Quantum bond vibrations in a C₁₆H₁₀²⁺ skeleton with one four-membered ring, two five-membered rings and one six-membered ring

In a Su–Schrieffer–Heeger model without Coulomb terms, 14 π electrons in all, each of spin ½, move on 16 carbon atoms, bonded along 1–2–3–4–5–6–7–8–3, 1–4, 6–11–10–9–7, 9–12–13–14–15–16–12. The one-electron matrix h has −t on each of the 19 bonds, and each t is the coordinate of its own untruncated oscillator, with the potential (t − 1)²/κ and the quantum ω. In units of an unstrained bond's hopping, κ = 1 and ω = 0.1. Enclose the ground energy E, counted from the free oscillators' zero-point energy.

Bounds are rounded outwards (lower ones down, upper ones up), and both terms of a bond's energy are rounded so as to lower it. The tables' gaps come from the printed numbers.

At t = 1, det(x + h) = (x² + x − 1)(x¹⁴ − x¹³ − 17x¹² + 16x¹¹ + 108x¹⁰ − 96x⁹ − 318x⁸ + 270x⁷ + 434x⁶ − 360x⁵ − 233x⁴ + 195x³ + 22x² − 25x + 3). The occupied Hückel levels are −2.513, −2.208, −1.898, −1.290, −1.070, −0.763, −0.618, which give −20.720. A Lewis structure that doubles 1–2, 3–8, 4–5, 6–7, 9–12, 10–11, 13–14, at t = 2, gives E ≤ −7·3 = −21.

At any geometry the electrons' energy is at least −tr|X| − 2μ, with X = h − μ, and tr|X| ≤ tr(A + XA⁻¹X)/2 for every matrix A > 0. That is quadratic in the t's, so H lies above a set of softened harmonic oscillators. For μ = 0 and a diagonal A, each atom adds −A/2. A bond gains −ct², with c the mean of 1/A on its two atoms, and its ground energy is −c/(1 − κc) + (ω/2)(√(1 − κc) − 1).
A = 2.6, as in McClelland's bound, gives E ≥ −16·1.3 − 19(0.625 + 0.0108) = −32.8802. Better, take A = 2.4 on the ten atoms with two bonds and 2.8 on the six atoms with three bonds:
five bonds of type 2–2: c = 5/12, 1 − κc = 7/12, energy −0.7143 − 0.0119
ten bonds of type 2–3: c = 65/168, 1 − κc = 103/168, energy −0.6311 − 0.0109
four bonds of type 3–3: c = 5/14, 1 − κc = 9/14, energy −0.5556 − 0.01
So E ≥ −(10·2.4 + 6·2.8)/2 − 5·0.7262 − 10·0.642 − 4·0.5656 = −32.7134.

From above, relaxing the bonds to t = 1 + κp, with p the bond order, moves the levels to −3.81, −3.37, −2.89, −2.12, −1.76, −1.32, −1.30, at an elastic cost of 6.282. From the unrounded levels, that determinant gives E ≤ −26.856, and mixing in states with one phonon and one electron–hole pair gives E ≤ −26.946 (40 ms). The unrounded levels' HOMO–LUMO gap goes from 0.376 to 1.078. The tables give upper minus lower bound relative to the upper bound's gain over Hückel, here 6.226. The choice A = |X|, with μ at the Fermi level, makes the inequality exact at one geometry. At the relaxed one its diagonal is 1.89, 1.92, 2.28, 2.30, 2.13, 2.38, 2.36, 2.15, 2.37, 2.10, 2.11, 2.33, 2.08, 2.10, 2.10, 2.08. The first two rows are worked above, and the last bound is a separate certificate with a full matrix A.
A | E ≥ | gap
a number | −32.8802 | 95%
by number of bonds | −32.7134 | 93%
|X| with every t ≈ 1.54 | no bound: the oscillators are unstable | undefined
|X| at the relaxed geometry | no bound: the oscillators are unstable | undefined
optimized (0.2 s) | −27.390 | 7.1%

The optimized A leaves frequencies of 0.08 to 0.80 times ω. Against the determinant it loses 0.534, 16% of that in the potential's minimum and 84% in zero-point energy, while the phonon admixture gains 0.090. Uncertified:
bonds | Hückel p | relaxed t | mean t in the lower bound
1–2 | 0.48 | 1.48 | 1.55
1–4 | 0.52 | 1.55 | 1.48
2–3 | 0.55 | 1.58 | 1.50
3–4 | 0.31 | 1.23 | 1.30
3–8 | 0.55 | 1.56 | 1.56
4–5 | 0.59 | 1.61 | 1.60
5–6 | 0.65 | 1.65 | 1.64
6–7 | 0.43 | 1.42 | 1.43
6–11 | 0.45 | 1.40 | 1.41
7–8 | 0.69 | 1.70 | 1.67
7–9 | 0.37 | 1.34 | 1.36
9–10 | 0.47 | 1.38 | 1.42
9–12 | 0.63 | 1.75 | 1.66
10–11 | 0.74 | 1.83 | 1.78
12–13, 12–16 | 0.45 | 1.35 | 1.39
13–14, 15–16 | 0.78 | 1.88 | 1.75
14–15 | 0.48 | 1.34 | 1.43

one change | range of relaxed t | E ≥, relaxed A | E ≥, optimized A | E ≤ | gap
ω = 0.03 | as above | unstable | −27.070 | −26.884 | 3.0%
ω = 0.3 | as above | unstable | −28.223 | −27.096 | 18%
ω = 0.5 | as above | unstable | −28.969 | −27.220 | 27%
ω = 1 | as above | unstable | −30.610 | −27.463 | 47%
κ = 0.1 | 1.03 to 1.08 | −21.392 | −21.391 | −21.334 | 9.3%
κ = 0.2 | 1.06 to 1.16 | −22.061 | −22.057 | −21.949 | 8.8%
κ = 0.3 | 1.09 to 1.24 | −22.727 | −22.720 | −22.567 | 8.3%
κ = 1.2 | 1.25 to 2.07 | unstable | −28.761 | −28.216 | 7.3%
κ = 1.5 | 1.29 to 2.36 | unstable | −30.849 | −30.136 | 7.6%